Proving the ground-state spin of a seven-site piece of the triangular lattice as a hopping varies

The sites, with one orbital each, lie on a triangular grid:

 1   2   3
   4
 5   6   7

The eight nearest-neighbour bonds are 1–2–3, 4–5–6–7, 1–4, 2–4 and 4–6. The Hamiltonian is H = −t Σ hᵢⱼ + U Σ nᵢ↑nᵢ↓ + V Σ (nᵢ − 1)(nⱼ − 1), where hᵢⱼ = Σσ (c†ᵢσ cⱼσ + h.c.) hops along a bond. Here t = 1, U = 8 and V = 1.5 on the bonds, so energies are in units of t.

Let H(λ) be this Hamiltonian with the hopping on 2–4 and 4–6 multiplied by λ. E(S) is the finite model's lowest energy with seven electrons and total spin S. Which spin is lowest at each point of 1.2 ≤ λ ≤ 2.4?

Lower bounds are rounded down, intervals where the spin is proved are rounded inwards, and those that contain a crossing outwards. Percentages come from the printed intervals.

Values on a grid prove nothing in between, but each E is a minimum of functions linear in λ, and so is concave. It therefore lies above the chord through any two lower bounds, between their points, and below the straight line ⟨H(λ)⟩ of any one trial state, whose slope is that state's hopping energy on the scaled bonds per unit λ. The lower bounds below come from verified Cholesky factorizations (the numbers of multiplets are 784 for S = 1/2 and 392 for S = 3/2; 0.9 s in all), and the lines from the lowest state at each point, rounded upwards.

λ | E(1/2) ≥ | line above E(1/2) | E(3/2) ≥ | line above E(3/2) | other spins ≥
1.2 | −2.8103 | −1.6853 − 0.9374λ | −2.5832 | −0.6157 − 1.6395λ | −1.7771
1.6 | −3.3394 | −0.6676 − 1.6697λ | −3.3128 | −0.1447 − 1.9799λ | −2.5107
1.75 | −3.6185 | −0.1648 − 1.9734λ | −3.6169 | 0.0088 − 2.0717λ | −2.8146
1.8 | −3.7181 | −0.1039 − 2.0078λ | −3.7212 | 0.0576 − 2.0992λ | −2.9187
2 | −4.1318 | 0.1178 − 2.1247λ | −4.1510 | 0.2409 − 2.1959λ | −3.3473
2.4 | −5.0174 | 0.4819 − 2.2913λ | −5.0602 | 0.5573 − 2.3405λ | −4.2523

The lines above E(3/2) from λ = 2 and 2.4 meet at λ ≈ 2.18811, at a height of −4.5640. The nearest rival chord, under E(1/2), is at −4.5483 there and clears both ends too, so S = 3/2 on that whole interval. Between λ = 1.75 and 1.8, the chord under E(3/2) minus the line −0.1648 − 1.9734λ above E(1/2) goes from 0.00135 to −0.00428, which gives S = 1/2 from 1.75 up to 1.761. Between λ = 1.8 and 1.75, the chord under E(1/2) minus the line 0.0576 − 2.0992λ above E(3/2) goes from 0.00286 to −0.0025, which gives S = 3/2 from 1.8 down to 1.774. The points were chosen one at a time, each near the middle of a long stretch that was still open. Using every interval's chords and the lines from its two ends, they decide this much:

point added | proved | share of the range left open
1.2 and 2.4 | S = 1/2 on (1.2, 1.4); S = 3/2 on (2.32, 2.4) | 77%
2 | S = 1/2 on (1.2, 1.42); S = 3/2 on (1.97, 2.4) | 46%
1.6 | S = 1/2 on (1.2, 1.66); S = 3/2 on (1.92, 2.4) | 22%
1.8 | S = 1/2 on (1.2, 1.7); S = 3/2 on (1.79, 2.4) | 7.5%
1.75 | S = 1/2 on (1.2, 1.761); S = 3/2 on (1.773, 2.4) | 1.0%

The doublet and the quartet cross somewhere in 1.761 ≤ λ ≤ 1.773. At λ = 1.75 their lines' slopes are −1.9734 and −2.0717, so raising λ favours the quartet.